Building a superpotential for a linear potential with an exponential centre, one function at a time

In the continuum in three dimensions, H = −∇² + V(r) (ħ = 1, mass ½), with V(r) = r − 2e^(−r). Bound the lowest level E with ℓ = 0 and with ℓ = 1 by factorizing H. Errors are relative to the kinetic energy.

Bounds are rounded outwards (lower ones down, upper ones up). Errors come from the printed numbers, unless stated otherwise.

For ℓ = 0 and any φ(r), let A = d/dr − 1/r + φ. On reduced radial functions H = A†A + L, where L = V + φ′ + 2φ/r − φ², so E ≥ inf L (Barta), as A†A ≥ 0. If the solution of Au = 0 has a finite norm and energy, it gives the upper bound ⟨L⟩. Maximizing inf L is a convex problem. Of 32 candidate terms, each step adds the one that does best and can be rounded and proved in interval arithmetic, with near ties going to the shorter formula. A few of the others, picked by rank, are compared with it, using unrounded and uncertified optima. The tables give each step's bounds, L at a few radii, and the time to round and prove the lower bound. Errors are measured from the middle of the node count's interval.

1. Alone, √r leaves an error of 11%. Using r/√(1 + r²) instead would make it 1.9 times as large, and using r e^(−0.5r) instead would make it 2.1 times as large. With φ = 0.9√r, L = 2.25/√r + 0.19r − 2e^(−r) ≥ 1.67, tightest at r ≈ 1.4. Here u = r exp(−0.6r^(3/2)).
2. Adding r/(0.25 + r²) removes 86% of the error. That gain would be 94% as large with r e^(−0.2r), under 1% with e^(−r) and under 1% with 1/r. With φ = 0.9315√r − 0.132r/(0.25 + r²), L = 2.32875/√r + 0.13230775r − 0.396/(0.25 + r²) + 0.245916r^(3/2)/(0.25 + r²) − 2e^(−r) + 0.246576r²/(0.25 + r²)² ≥ 1.762, tightest at r ≈ 0.77 and 3.1. Here u = r (0.25 + r²)^(0.066) exp(−0.621r^(3/2)).
3. Adding r/(1 + r²) removes 21% of the error. That gain would be 99% as large with r/√(0.25 + r²), 25% with 1/(5 + r) and under 1% with 1/r. With φ = 0.929√r − 0.145r/(0.25 + r²) + 0.023r/(1 + r²), L = 2.3225/√r + 0.136959r − 0.435/(0.25 + r²) + 0.26941r^(3/2)/(0.25 + r²) + 0.069/(1 + r²) − 0.042734r^(3/2)/(1 + r²) − 2e^(−r) + 0.268975r²/(0.25 + r²)² + 0.00667r²/((1 + r²)(0.25 + r²)) − 0.046529r²/(1 + r²)² ≥ 1.765, tightest at r ≈ 0.57 and 1.6.
4. Adding r/(25 + r²) removes 44% of the error. That gain would be 37% as large with r e^(−0.04r²). With φ = 0.3√r − 0.04r/(0.25 + r²) + 0.286r/(1 + r²) + 10.47r/(25 + r²), φ′ = 0.15/√r + 0.16(1 + 2r)(2r − 1)/(1 + 4r²)² − 0.286(1 + r)(r − 1)/(1 + r²)² − 10.47(5 + r)(r − 5)/(25 + r²)² and L ≥ 1.7701, tightest at r ≈ 0.38, 1.1 and 2.1.

A validated node count gives 1.776542 < E < 1.776543, with a kinetic energy near 1.00.
step | lower | error | upper | error | L(0.2) | L(0.73) | L(1.3) | L(2) | L(3) | time
1 | 1.67 | 11% | 1.7836 | 0.71% | 3.43 | 1.81 | 1.68 | 1.70 | 1.77 | 10 ms
2 | 1.762 | 1.5% | 1.77695 | 0.041% | 2.424 | 1.763 | 1.764 | 1.766 | 1.763 | 80 ms
3 | 1.765 | 1.2% | 1.77687 | 0.033% | 2.356 | 1.767 | 1.766 | 1.765 | 1.766 | 0.1 s
4 | 1.7701 | 0.64% | 1.77677 | 0.023% | 1.8606 | 1.7749 | 1.7711 | 1.7704 | 1.8249 | 0.2 s

Refitting without one term multiplies the final unrounded error by 3.4 (√r), 1.1 (r/(0.25 + r²)), 2.1 (r/(1 + r²)) and 1.8 (r/(25 + r²)). At step 4 the dual optimum (uncertified), the lowest-energy distribution that these terms can't rule out, puts probabilities 0.0956, 0.5316 and 0.3728 at r ≈ 0.3864, 1.022 and 2.134. Its ⟨r⟩ ≈ 1.38 and ⟨V⟩ ≈ 0.775 compare with the true 1.38 and 0.773.

For ℓ = 1, L = V + φ′ + 4φ/r − φ².

1. Alone, √r leaves an error of 5.4%. Using √(0.5 + r) instead would make it 1.8 times as large, and using r/√(1 + r²) instead would make it 3.4 times as large. With φ = 0.8√r, L = 3.6/√r + 0.36r − 2e^(−r) ≥ 2.994, tightest at r ≈ 2.0. Here u = r² exp(−8r^(3/2)/15).
2. Adding r/(1 + r²) removes 87% of the error. That gain would be 99% as large with r/√(0.25 + r²). With φ = 0.87√r − 0.297r/(1 + r²), L = 3.915/√r + 0.2431r − 1.485/(1 + r²) + 0.51678r^(3/2)/(1 + r²) − 2e^(−r) + 0.505791r²/(1 + r²)² ≥ 3.0552, tightest at r ≈ 1.2 and 2.9. Here u = r² (1 + r²)^(0.1485) exp(−0.58r^(3/2)).
3. Adding r/(0.25 + r²) removes 37% of the error. That gain would be 55% as large with r e^(−4r²). With φ = 0.86√r − 0.16r/(1 + r²) − 0.096r/(0.25 + r²), L = 3.87/√r + 0.2604r − 0.48/(0.25 + r²) + 0.16512r^(3/2)/(0.25 + r²) − 0.8/(1 + r²) + 0.2752r^(3/2)/(1 + r²) − 2e^(−r) + 0.182784r²/(0.25 + r²)² − 0.03072r²/((1 + r²)(0.25 + r²)) + 0.2944r²/(1 + r²)² ≥ 3.0586, tightest at r ≈ 1.0 and 2.5.

A validated node count gives 3.0643234 < E < 3.0643235, with a kinetic energy near 1.30.
step | lower | error | upper | error | L(0.6) | L(1.3) | L(2) | L(2.8) | L(4) | time
1 | 2.994 | 5.4% | 3.0674 | 0.24% | 3.766 | 3.080 | 2.995 | 3.038 | 3.203 | 10 ms
2 | 3.0552 | 0.70% | 3.06451 | 0.014% | 3.286 | 3.0555 | 3.0601 | 3.0554 | 3.0771 | 50 ms
3 | 3.0586 | 0.44% | 3.064379 | 0.0043% | 3.1203 | 3.0615 | 3.0611 | 3.0600 | 3.0998 | 0.1 s

At step 3 the dual optimum (uncertified), the lowest-energy distribution that these terms can't rule out, puts probabilities 0.242 and 0.758 at r ≈ 1.02 and 2.42. Its ⟨r⟩ ≈ 2.08 and ⟨V⟩ ≈ 1.77 compare with the true 2.08 and 1.76.

These factorizations alone put the excitation energy between 1.281 and 1.295.